Sum-rule bounds on the π polarizability of fumaronitrile

Fumaronitrile, C₄H₂N₂, is the planar all-trans zigzag CH(CN)–CH(CN), numbered 1 to 2 in that order, with C3–N4 on C1 and C5–N6 on C2. Its chain bonds lie in the yz plane at ±30° to +y, with the even atoms towards +z, and all its angles are 120° (180° at a triple bond), with the zigzag continued by the CN on C1 and the CN on C2. Its bonds, and their symmetric copies, are C1–C2 = 1.35, C1–C3 = 1.43, C3–N4 = 1.16 and C–H = 1.09 Å. Ĥ is the Coulomb Hamiltonian of 6 π electrons (34 more are frozen) in 6 orbitals: π₁² π₂² π₃² of Hartree–Fock (RHF) in cc-pVDZ, and the 3 virtual π combinations closest to the STO-3G space. Its rounded integrals define a finite-basis problem, not the continuum one. Energies are in Eh, with totals counted from E(RHF) = −261.513 Eh. The Fock levels are π₁ −0.565 (20% each on C1 and C2), π₂ −0.516 (25% each on C3 and C5), π₃ −0.410 (27% each on C1 and C2), π₄ 0.104 (30% each on C1 and C2), π₅ 0.324 (27% each on C3 and C5) and π₆ 0.399 (20% each on C3 and C5). Percentages are uncertified weights of orbitals on atoms and, below, of vectors in excitations i → a of the RHF determinant (only the largest are listed).

ψ is the lowest of 92 ¹Ag states (in C₂h). An excited state n, at ω above it, has strength s = |⟨n|Y|ψ⟩|², where Y sums the electrons' coordinates. Bound α_yy = 2Σs/ω, and likewise α_zz, in atomic units, from the sums m_k = Σsωᵏ, which are expectation values in ψ, and a sharp floor under ω. Bounds are rounded outwards. Widths are taken from the printed bounds; other table entries, intermediate steps and diagnostics use unrounded values.

Y takes ψ into 83 excited ¹Bu states, as 78% π₃ → π₄, 9.3% π₂ → π₅ and 4.2% π₃ → π₆. The lowest (46% π₃ → π₄) has ω ≥ Δ = 0.367. Both ψ and Δ come from an untimed diagonalization, and are then verified. The sums are m₀ = 5.81407, m₁ = 2.42248, m₂ = 1.05977 and m₃ = 0.496340. Putting every ω at Δ gives Unsöld's α_yy ≤ 2m₀/Δ = 11.628/0.367 ≈ 31.7. The mean is a₁ = m₁/m₀ = 0.41666, so by convexity α_yy ≥ 11.628/0.41666 ≈ 27.9. With the variance b₁² = m₂/m₀ − a₁² ≈ 0.00867, the worst case is a 2×2 matrix with elements a₁, b₁ and a* that has one level at Δ. That needs a* = 0.367 + 0.00867/(0.41666 − 0.367) ≈ 0.542, so α_yy ≤ 11.628/(0.41666 − 0.00867/0.5417) ≈ 29.1. From m₃ the true element is a₂ ≈ 0.6696, and 11.628/(0.41666 − 0.00867/0.6696) ≈ 28.80 is a lower bound again. In general the sums through m_2k fix k Lanczos steps, and α_yy = 2m₀/(a₁ − b₁²/(a₂ − b₂²/…)). As the derivatives of 1/ω alternate in sign, this is too low when cut off after a_k (Gauss), and too high when closed by the a* that puts a pole at Δ (Radau):
k | a_k | b_k | a* | α_yy ≥ | ≤ | width/middle
1 | 0.4167 | 0.09313 | 0.5417 | 27.9 | 29.1 | 4.2%
2 | 0.6696 | 0.1992 | 0.6774 | 28.803 | 28.893 | 0.31%
3 | 1.173 | 0.3487 | 0.6125 | 28.853 | 28.864 | 0.038%
4 | 1.224 | 0.4550 | 0.7058 | 28.8578 | 28.8597 | 0.0066%

The 4 steps take 0.5 ms. At k = 2, Gauss puts the rounded strengths 5.248 at 0.386 and 0.566 at 0.700, and Radau 4.149 at 0.367, 1.548 at 0.515 and 0.117 at 0.882. The uncertified spectrum's main lines are 2.31 at 0.367 (46% π₃ → π₄), 2.66 at 0.393 (48% π₃ → π₄) and 0.374 at 0.577 (45% π₁ → π₄). Radau's pole at Δ gives 78% of its bound, and the real level 44% of α_yy. The upper side has 38% of the unrounded slack. The oscillator strengths sum to 2m₁ = 4.84, against 6 active electrons.

Z takes ψ into 83 excited ¹Bu states, as 41% π₃ → π₆, 33% π₁ → π₄ and 14% π₂ → π₅. The lowest (46% π₃ → π₄) has ω ≥ Δ = 0.367. Here m₀ = 1.444, so α_zz ≤ 2.887/0.367 ≈ 7.87, and then:
k | a_k | b_k | a* | α_zz ≥ | ≤ | width/middle
1 | 0.5854 | 0.07625 | 0.3936 | 4.93 | 5.06 | 2.6%
2 | 0.6805 | 0.3198 | 0.7236 | 5.004 | 5.024 | 0.40%
3 | 0.9777 | 0.4087 | 1.024 | 5.0179 | 5.0213 | 0.068%

By each table's last row, the difference α_yy − α_zz lies in [23.8365, 23.8418], and its sign is settled at k = 1. At a frequency ν < 0.367, 2/ω becomes 1/(ω − ν) + 1/(ω + ν). At k = 4, the ν² coefficient of α_yy lies in [188.51, 188.73], and α_yy(ν) in:
ν | k = 1 | k = 2 | k = 4
0.11 | [29.9, 31.7] | [31.24, 31.42] | [31.3434, 31.3488]
0.22 | [38.6, 43.6] | [42.05, 42.94] | [42.489, 42.549]
0.33 | [74.8, 135.2] | [103, 129] | [111.6, 117.5]

Changing C1–C2 from 1.35 Å, with new orbitals:
C1–C2 | Δ | m₀ | a₁ | b₁ | α_yy at k = 1 | at k = 4
1.20 Å | 0.414 | 5.426 | 0.4450 | 0.0792 | [24.38, 24.96] | [24.8934, 24.8943]
1.50 Å | 0.324 | 6.082 | 0.3984 | 0.105 | [30.5, 32.5] | [32.0518, 32.0560]
1.60 Å | 0.301 | 6.180 | 0.3913 | 0.112 | [31.5, 34.1] | [33.4938, 33.5005]

So α_yy rises at each step from 1.20 Å to 1.60 Å.